Contact forces on a line: energy bounds for AAB, AAC and AABC with masses 1 : 1 : 2

Particles on a continuous line, at zero total momentum, have H = Σpᵢ²/2mᵢ − Σgᵢⱼ δ(xᵢ − xⱼ), with ħ = 1, masses m_A = 1, m_B = 1 and m_C = 2, and couplings g_AA = −1, g_AB = 4, g_AC = 1 and g_BC = 2. Like particles are bosons. Bound the bottom E of the spectrum of AAB, AAC and AABC, and test its stability.

Bounds given as decimals are rounded outwards (lower ones down, upper ones up), and decimal values of ε down. Percentages come from the printed numbers.

Pairs. If the kinetic energy is shared out as Σaᵢⱼpᵢⱼ², with pᵢⱼ conjugate to xᵢ − xⱼ, each attractive pair contributes at least −g²/4a. With μ the reduced mass, the naive a = 1/[2μ(N − 1)], for N particles, drops the pairs' overall motion, and Hall and Post's a = (mᵢ + mⱼ)/(2μΣm) does not. Their optimized version also mixes spectators' momenta into each pᵢⱼ (particles are numbered alphabetically). Percentages are gaps to the best upper bound, relative to its size.
For AAB, the attractive pairs AB get a = 1/2 and E ≥ 2 × (−8) = −16 (123%), or a = 2/3 and E ≥ 2 × (−6) = −12 (67%). With p₁₃ = (p₁ − p₃)/2 − (19/82)p₂, the shares can be a = 0.9325, rounded down, and E ≥ −8.580 (19%).
For AAC, the attractive pairs AC get a = 3/8 and E ≥ 2 × (−2/3) = −4/3 (217%), or a = 9/16 and E ≥ 2 × (−4/9) = −8/9 (111%). With p₁₃ = (p₁ − p₃)/2 − (21/64)p₂, the shares can be a = 0.72817, rounded down, and E ≥ −0.6867 (63%).
For AABC, the attractive pairs AB, AC and BC get a = (1/3, 1/4, 1/4) and E ≥ 2 × (−12) + 2 × (−1) − 4 = −30 (160%), or a = (2/5, 9/20, 9/20) and E ≥ 2 × (−10) + 2 × (−5/9) − 20/9 = −70/3 (102%). With p₁₃ = (p₁ − p₃)/2 − (51/232)p₂ − (1/8)p₄, p₁₄ = (p₁ − p₄)/2 − (23/288)p₂ − (1/288)p₃ and p₃₄ = (p₃ − p₄)/2 + (14/115)(p₁ + p₂), the shares can be a = (0.8188, 0.2250, 0.4087), rounded down, and E ≥ −14.44 (25%).

Orderings. Cut space into the orderings of the particles, and split each contact's g into shares y and y′ for the two orderings that meet there. In one ordering, give the particles numbers u that step up by y from left to right. Completing the squares |∂ᵢΨ + 2mᵢuᵢΨ|², with Σmu shifted to 0, absorbs those shares and leaves the energy ε = −2[Σmu² − (Σmu)²/Σm], so E ≥ min ε. One choice is y = g/2. Another is Barta's, 2mᵢuᵢ = −∂ᵢ ln ψ for ψ = exp(−Σκᵢⱼ|xᵢ − xⱼ|) with κ = μg, and then ε is ψ's local energy. Mirror images are counted together.
For AAB, κ = −1/2 (AA) and 2 (AB).
ordering | ε for y = g/2 | 2mu from ψ | its ε
AAB | −13/3 | −3/2, −5/2, 4 | −49/4
ABA | −16 | −3/2, 0, 3/2 | −9/4
Halving is limited by ABA, where u = (0, 2, 4) and E ≥ −2[20 − 6²/3] = −16 (123%). Barta's choice is limited by AAB, and gives E ≥ −49/4 (70%).
For AAC, κ = −1/2 (AA) and 2/3 (AC).
ordering | ε for y = g/2 | 2mu from ψ | its ε
AAC | −3/8 | −1/6, −7/6, 4/3 | −41/36
ACA | −1 | −1/6, 0, 1/6 | −1/36
Halving is limited by ACA, where u = (0, 1/2, 1) and E ≥ −2[3/2 − 2²/4] = −1 (138%). Barta's choice is limited by AAC, and gives E ≥ −41/36 (171%).
For AABC, κ = −1/2 (AA), 2 (AB), 2/3 (AC) and 4/3 (BC).
ordering | ε for y = g/2 | 2mu from ψ | its ε
AABC | −78/5 | −13/6, −19/6, 8/3, 8/3 | −457/36
AACB | −12/5 | −13/6, −19/6, 0, 16/3 | −259/12
ABAC | −31 | −13/6, −4/3, 5/6, 8/3 | −193/36
ABCA | −78/5 | −13/6, −4/3, 4/3, 13/6 | −217/36
ACAB | −11 | −13/6, −4/3, −11/6, 16/3 | −673/36
BAAC | −6 | −16/3, 11/6, 5/6, 8/3 | −649/36
Halving is limited by ABAC, where u = (0, 2, 4, 9/2) and E ≥ −2[121/2 − 15²/5] = −31 (168%). Barta's choice is limited by AACB, and gives E ≥ −259/12 (87%).

Best shares. Maximizing min ε, with y + y′ ≥ g at each contact, is a convex problem, whose solution is rounded here. The last column compares its multipliers with the orderings' probabilities in the best one-term trial state, each rounded so that they add up to 1. For AAB:
ordering | y | ε | probability
AAB | −0.5, 2.61 | −7.677 | 0.638 / 0.526
ABA | 1.39, 1.39 | −7.729 | 0.362 / 0.474
So E ≥ −7.729, and with six decimals in y, E ≥ −7.696 (7.1%, 0.05 s).
For AAC:
ordering | y | ε | probability
AAC | −0.42, 0.63 | −0.5292 | 0.634 / 0.417
ACA | 0.37, 0.37 | −0.5476 | 0.366 / 0.583
So E ≥ −0.5476, and with six decimals in y, E ≥ −0.5359 (27%, 0.01 s).
For AABC:
ordering | y | ε | probability
AABC | −0.5, 2.47, 0 | −12.08 | 0.161 / 0.165
AACB | −0.5, 1.23, 2 | −12.10 | 0.143 / 0.109
ABAC | 1.09, 1.53, 0.07 | −12.00 | 0.168 / 0.215
ABCA | 1.3, 1, 0.93 | −12.07 | 0.209 / 0.246
ACAB | 0.63, −0.23, 2.7 | −12.07 | 0.178 / 0.142
BAAC | 2.91, −0.5, 0.37 | −12.12 | 0.141 / 0.123
So E ≥ −12.12, and with six decimals in y, E ≥ −12.07 (4.5%, 0.03 s).

Upper bounds. The state exp(−Σ c × gap between neighbours) is continuous if each rate c depends only on the two groups that the gap separates, and an ordering then has weight Π1/c, as does its mirror image.
For AAB, ψ has c = 3/2 (A|AB) and 4 (B|AA), and the weighted mean of its ε gives E ≤ −183/28. Rates (2, 3.6) give −7.073, and a sum of six such terms gives −7.186 (0.3 s).
For AAC, ψ has c = 1/6 (A|AC) and 4/3 (C|AA), and the weighted mean of its ε gives E ≤ −1/4. Rates (0.43, 1.2) give −0.4020, and a sum of six such terms gives −0.4205 (0.3 s).
For AABC, ψ has c = 13/6 (A|ABC), 16/3 (B|AAC), 8/3 (C|AAB), 16/3 (AA|BC) and 7/2 (AB|AC), and the weighted mean of its ε gives E ≤ −10.88. Rates (2.7, 4.7, 3.1, 5.2, 4) give −11.42, and a sum of six such terms gives −11.55 (2.0 s).

Result. The same method bounds the fragments, whose energies are the break-up thresholds. For AAB, −7.696 ≤ E ≤ −7.186. The thresholds obey E(AB) ≥ −4 and E(AA) ≥ 0, so AAB is stable by at least 3.1. For AAC, −0.5359 ≤ E ≤ −0.4205. The thresholds obey E(AC) ≥ −1/3 and E(AA) ≥ 0, so AAC is stable by at least 0.087. For AABC, −12.07 ≤ E ≤ −11.55. The thresholds obey E(AAB) ≥ −7.70, E(ABC) ≥ −6.94, E(AC) + E(AB) ≥ −4.34 and E(BC) + E(AA) ≥ −1.34, and the rest are no lower than the last, so AABC is stable by at least 3.8.